Two-electron density-matrix bounds for formyl chloride (CHOCl) with C–O at 2 Å, (8e, 8o)

The model geometry is planar Cs, with these bond lengths in Å: C–Cl 1.77; C–O 1.18; C–H 1.11. Angles: O–C–Cl 124°, H–C–Cl 110°. From there C–O is set to 2 Å, the pieces moving rigidly. H is the Coulomb Hamiltonian of 8 electrons in the 8 natural orbitals of a ¹A′ CASSCF/def2-SVP solution, with 12 inner orbitals (10 a′, 2 a″) kept full. This finite model is defined by its integrals in double precision, and its lower bounds say nothing about the continuum.

Orbitals (Cs labels; main atomic weights):
1 (a′): σ(C–H); C 2s 39%, H 1s 37%
2 (a′): σ(C–Cl); Cl 3p 55%, C 2p 35%
3 (a′): σ(C–O); O 2p 55%, C 2p 30%
4 (a″): π(C–O); O 2p 60%, C 2p 39%
5 (a″): π*(C–O); C 2p 56%, O 2p 40%
6 (a′): σ*(C–O); O 2p 44%, C 2p 32%
7 (a′): σ*(C–Cl); C 2p 43%, Cl 3p 36%
8 (a′): σ*(C–H); H 1s 55%, C 2p 29%

The determinant Φ with occupations |22220000⟩ lies at −572.1780 hartree. E is H's lowest singlet eigenvalue, in millihartree (mEh) from there, and −E will be called the correlation energy. How closely does each positivity condition bound E, and what does it forbid?

Energy bounds are rounded outwards (lower ones down, upper ones up). The gaps and percentages that follow come from the printed numbers, and are rounded down where marked ≥.

⟨H⟩ is linear in the one- and two-electron density matrices (the moments), so its minimum under conditions that every state obeys is a lower bound, here certified in interval arithmetic. The minimizing moments are called the optimum. With annihilators a, occupations n = a†a and their total N, ⟨B†B⟩ ≥ 0 for any linear combination B of monomials aa (D), a†a† (Q) or a†a (G). For aaa (T1) or a†aa (T2), the three-electron terms cancel in ⟨B†B + BB†⟩ ≥ 0. The moments are spin-invariant, and obey the sum rules ⟨X(N − 8)⟩ = ⟨XS_z⟩ = 0 for X = 1 or a†a. So the 8 electrons form 10 singlet and 18 triplet pairs, as do the 8 holes. The 616 distinct moments fill blocks of these sizes.
operators | A′ | A″
D, Q, spin 0 | 24 | 12
D, Q, spin 1 | 16 | 12
G, spin 0 | 40 | 24
G, spin 1 | 40 | 24
T1, spin 1/2 | 94 | 74
T1, spin 3/2 | 26 | 30
T2, spin 1/2 | 288 | 224
T2, spin 3/2 | 120 | 104

H couples Φ by V = 219 mEh to a function with occupations |22202000⟩ that lies Δ = 223 above it, so those two alone reach about Δ/2 − √(V² + Δ²/4) = −134. Full CI (924 ¹A′ functions) gives a state Ψ with the leading weights |22220000⟩ 0.649, |22202000⟩ 0.170, |22111100⟩ 0.065, |22020200⟩ 0.047, |22002200⟩ 0.031, |20220020⟩ 0.0067 and occupations 1.978, 1.966, 1.763, 1.506, 0.493, 0.240, 0.032, 0.022. Ψ proves E ≤ −283.02 and is numerically exact, so a lower bound's gap to that is its own slack. Among cheaper upper bounds, CISD (87 functions) gives −233, CISDT (299 functions) gives −238 and CISDTQ (625 functions) gives −280.2.

In the ladder, Pauli caps each spin orbital at one electron. An eigenvalue is the least value of a condition's mean square over B with coefficients of norm 1, and the last column has those below −10⁻⁵ of the next two conditions, at each optimum.
conditions | E ≥ | gap | gap over −E | seconds | eigenvalues
D | −4826 | 4542.98 | 1605% | 0.1 | Q −3.0, G −12
D+Pauli | −4034 | 3750.98 | 1325% | 0.1 | Q −1.0, G −6.0
DQ | −1411 | 1127.98 | 399% | 0.1 | G −2.4, T1 −0.50
DG | −320.4 | 37.38 | 13% | 0.2 | Q −0.080, T1 −0.081
DQG | −310.8 | 27.78 | 9.8% | 0.2 | T1 −0.029, T2 −0.048
DQG+T1 | −294.04 | 11.02 | 3.9% | 0.5 | T2 −0.0081
DQG+T2 | −286.35 | 3.33 | 1.2% | 3.4 | T1 −0.00011
DQG+T1+T2 | −286.34 | 3.32 | 1.2% | 3.7 | –

D alone lets orbital 1 [σ(C–H)] hold 3.32 electrons, and Pauli closes 17% of the D gap.

The D+Pauli optimum violates Q, for example on orbital 1 [σ(C–H)]. For B = a†₁↑a†₁↓, B†B = (1−n₁↑)(1−n₁↓) = 1 − n₁↑ − n₁↓ + n₁↑n₁↓ has the mean 0.007 in Ψ, but −0.845 in that optimum. In all, Q closes 70% of the D+Pauli gap. Imposing this inequality alone gives E ≥ −3627, or 16% of the gain from Q.

The DQ optimum violates G, for example on orbitals 2 [σ(C–Cl)], 3 [σ(C–O)], 6 [σ*(C–O)] and 7 [σ*(C–Cl)]. Take B₁ = a†₇↑a₃↓ and B₂ = a†₂↑a₆↓.
rounded mean of | Ψ | DQ
B₁†B₁ = n₃↓(1−n₇↑) = n₃↓ − n₃↓n₇↑ | 0.869 | 0.217
B₂†B₂ = (1−n₂↑)n₆↓ = n₆↓ − n₂↑n₆↓ | 0.003 | −0.032
B₁†B₂ = a†₃↓a₇↑a†₂↑a₆↓ = a†₂↑a†₃↓a₇↑a₆↓ | 0.020 | 0.223
The last column's −0.032 for B₂ is already impossible, and the cross term makes it worse. For B = B₁ − B₂, ⟨B†B⟩ = 0.217 − 0.032 − 2×0.223 = −0.261, against 0.832 in Ψ. In all, G closes 98% of the DQ gap. Imposing this 2×2 block alone gives E ≥ −1407, or 0.4% of the gain from G. All of G on these 4 orbitals gives E ≥ −1326, or 7.7% of that gain.

The DG optimum violates Q, for example on orbitals 1 [σ(C–H)], 4 [π(C–O)] and 5 [π*(C–O)]. Take B₁ = a†₅↑a†₅↓, B₂ = a†₄↑a†₄↓ and B₃ = a†₁↑a†₁↓.
rounded mean of | Ψ | DG
B₁†B₁ = (1−n₅↑)(1−n₅↓) = 1 − n₅↑ − n₅↓ + n₅↑n₅↓ | 0.716 | 0.751
B₂†B₂ = (1−n₄↑)(1−n₄↓) = 1 − n₄↑ − n₄↓ + n₄↑n₄↓ | 0.210 | 0.186
B₃†B₃ = (1−n₁↑)(1−n₁↓) = 1 − n₁↑ − n₁↓ + n₁↑n₁↓ | 0.007 | 0.017
B₁†B₂ = a₅↓a₅↑a†₄↑a†₄↓ = a†₄↑a†₄↓a₅↓a₅↑ | −0.380 | −0.358
B₁†B₃ = a₅↓a₅↑a†₁↑a†₁↓ = a†₁↑a†₁↓a₅↓a₅↑ | −0.011 | −0.094
B₂†B₃ = a₄↓a₄↑a†₁↑a†₁↓ = a†₁↑a†₁↓a₄↓a₄↑ | 0.006 | −0.002
For B = B₁ + 2B₂ + 2B₃, the last column gives ⟨B†B⟩ = 0.751 + 4×0.186 + 4×0.017 − 4×0.358 − 4×0.094 − 8×0.002 = −0.261, against 0.068 in Ψ. In all, Q closes 26% of the DG gap. Imposing this 3×3 block alone gives E ≥ −319.8, or 6.3% of the gain from Q. All of Q on these 3 orbitals gives E ≥ −319.1, or 14% of that gain.

The DQG optimum violates T1, for example on orbitals 3 [σ(C–O)], 4 [π(C–O)], 5 [π*(C–O)] and 6 [σ*(C–O)]. Take B₁ = a₆↓a₄↑a₃↑ and B₂ = a₅↑a₄↓a₄↑ (braces are anticommutators).
rounded mean of | Ψ | DQG
{B₁†, B₁} = n₃↑n₄↑n₆↓ + (1−n₃↑)(1−n₄↑)(1−n₆↓) = 1 − n₃↑ − n₄↑ − n₆↓ + n₃↑n₄↑ + n₃↑n₆↓ + n₄↑n₆↓ | 0.004 | −0.002
{B₂†, B₂} = n₄↑n₄↓n₅↑ + (1−n₄↑)(1−n₄↓)(1−n₅↑) | 0.002 | −0.003
{B₁†, B₂} = −[n₄↑ + (1−n₄↑)]a†₃↑a†₆↓a₅↑a₄↓ = −a†₃↑a†₆↓a₅↑a₄↓ | 0.000 | −0.012
The last column's −0.003 for B₂ is already impossible, and the cross term makes it worse. For B = B₁ + B₂, ⟨B†B + BB†⟩ = −0.002 − 0.003 − 2×0.012 = −0.029, against 0.006 in Ψ. In all, T1 closes 60% of the DQG gap. Imposing this 2×2 block alone gives E ≥ −310.2, or 3.6% of the gain from T1. All of T1 on these 4 orbitals gives E ≥ −308.1, or 16% of that gain.

The DQG optimum violates T2, for example on orbitals 3 [σ(C–O)], 4 [π(C–O)], 5 [π*(C–O)] and 6 [σ*(C–O)]. Take B₁ = a†₃↓a₅↑a₄↑ and B₂ = a†₅↓a₆↑a₅↑.
rounded mean of | Ψ | DQG
{B₁†, B₁} = (1−n₃↓)n₄↑n₅↑ + n₃↓(1−n₄↑)(1−n₅↑) = n₃↓ − n₃↓n₄↑ − n₃↓n₅↑ + n₄↑n₅↑ | 0.003 | 0.004
{B₂†, B₂} = n₅↑(1−n₅↓)n₆↑ + (1−n₅↑)n₅↓(1−n₆↑) | 0.003 | −0.001
{B₁†, B₂} = −[n₅↑ + (1−n₅↑)]a†₄↑a†₅↓a₆↑a₃↓ = −a†₄↑a†₅↓a₆↑a₃↓ | 0.000 | −0.012
The last column's −0.001 for B₂ is already impossible, and the cross term makes it worse. For B = B₁ + B₂, ⟨B†B + BB†⟩ = 0.004 − 0.001 − 2×0.012 = −0.021, against 0.006 in Ψ. In all, T2 closes 88% of the DQG gap. Imposing this 2×2 block alone gives E ≥ −310.4, or 1.6% of the gain from T2. All of T2 on these 4 orbitals gives E ≥ −307.4, or 14% of that gain.

T2 closes 70% of the DQG+T1 gap. Its eigenvalue −0.0081 at that optimum belongs to B = 0.42 n₅↑a₄↑ − 0.38 a†₄↓a₅↓a₅↑ + 0.28 n₅↓a₅↑ − 0.28 a†₄↓a₅↓a₄↑ − 0.26 n₄↓a₅↑ + …

The optima's moments, here and above, are uncertified. In this selection, n with no arrow counts both spins, and S is an orbital's spin.
rounded mean of | Ψ | DQG+T1+T2 | DQG+T1 | DQG | DQ
n₁ | 1.978 | 1.976 | 1.972 | 1.964 | 1.479
n₂ | 1.966 | 1.965 | 1.958 | 1.957 | 1.468
n₃ | 1.763 | 1.756 | 1.759 | 1.770 | 1.009
n₄ | 1.506 | 1.527 | 1.539 | 1.571 | 1.006
n₅ | 0.493 | 0.472 | 0.461 | 0.420 | 0.993
n₆ | 0.240 | 0.249 | 0.250 | 0.243 | 0.999
n₇ | 0.032 | 0.033 | 0.037 | 0.043 | 0.533
n₈ | 0.022 | 0.023 | 0.024 | 0.031 | 0.512
a†₅↑a†₅↓a₄↓a₄↑ | −0.380 | −0.368 | −0.368 | −0.362 | −0.233
a†₆↑a†₆↓a₃↓a₃↑ | −0.254 | −0.256 | −0.258 | −0.261 | 0.030
a†₇↑a†₇↓a₂↓a₂↑ | −0.100 | −0.101 | −0.103 | −0.115 | −0.141
S₃·S₄ | −0.050 | −0.051 | −0.050 | −0.049 | −0.076
S₅·S₆ | −0.050 | −0.052 | −0.050 | −0.041 | −0.092

So −286.34 ≤ E ≤ −283.02. CISD provably holds at least 233/310.8 ≥ 74.9% of the correlation energy by DQG, and 233/286.34 ≥ 81.3% by DQG+T1+T2.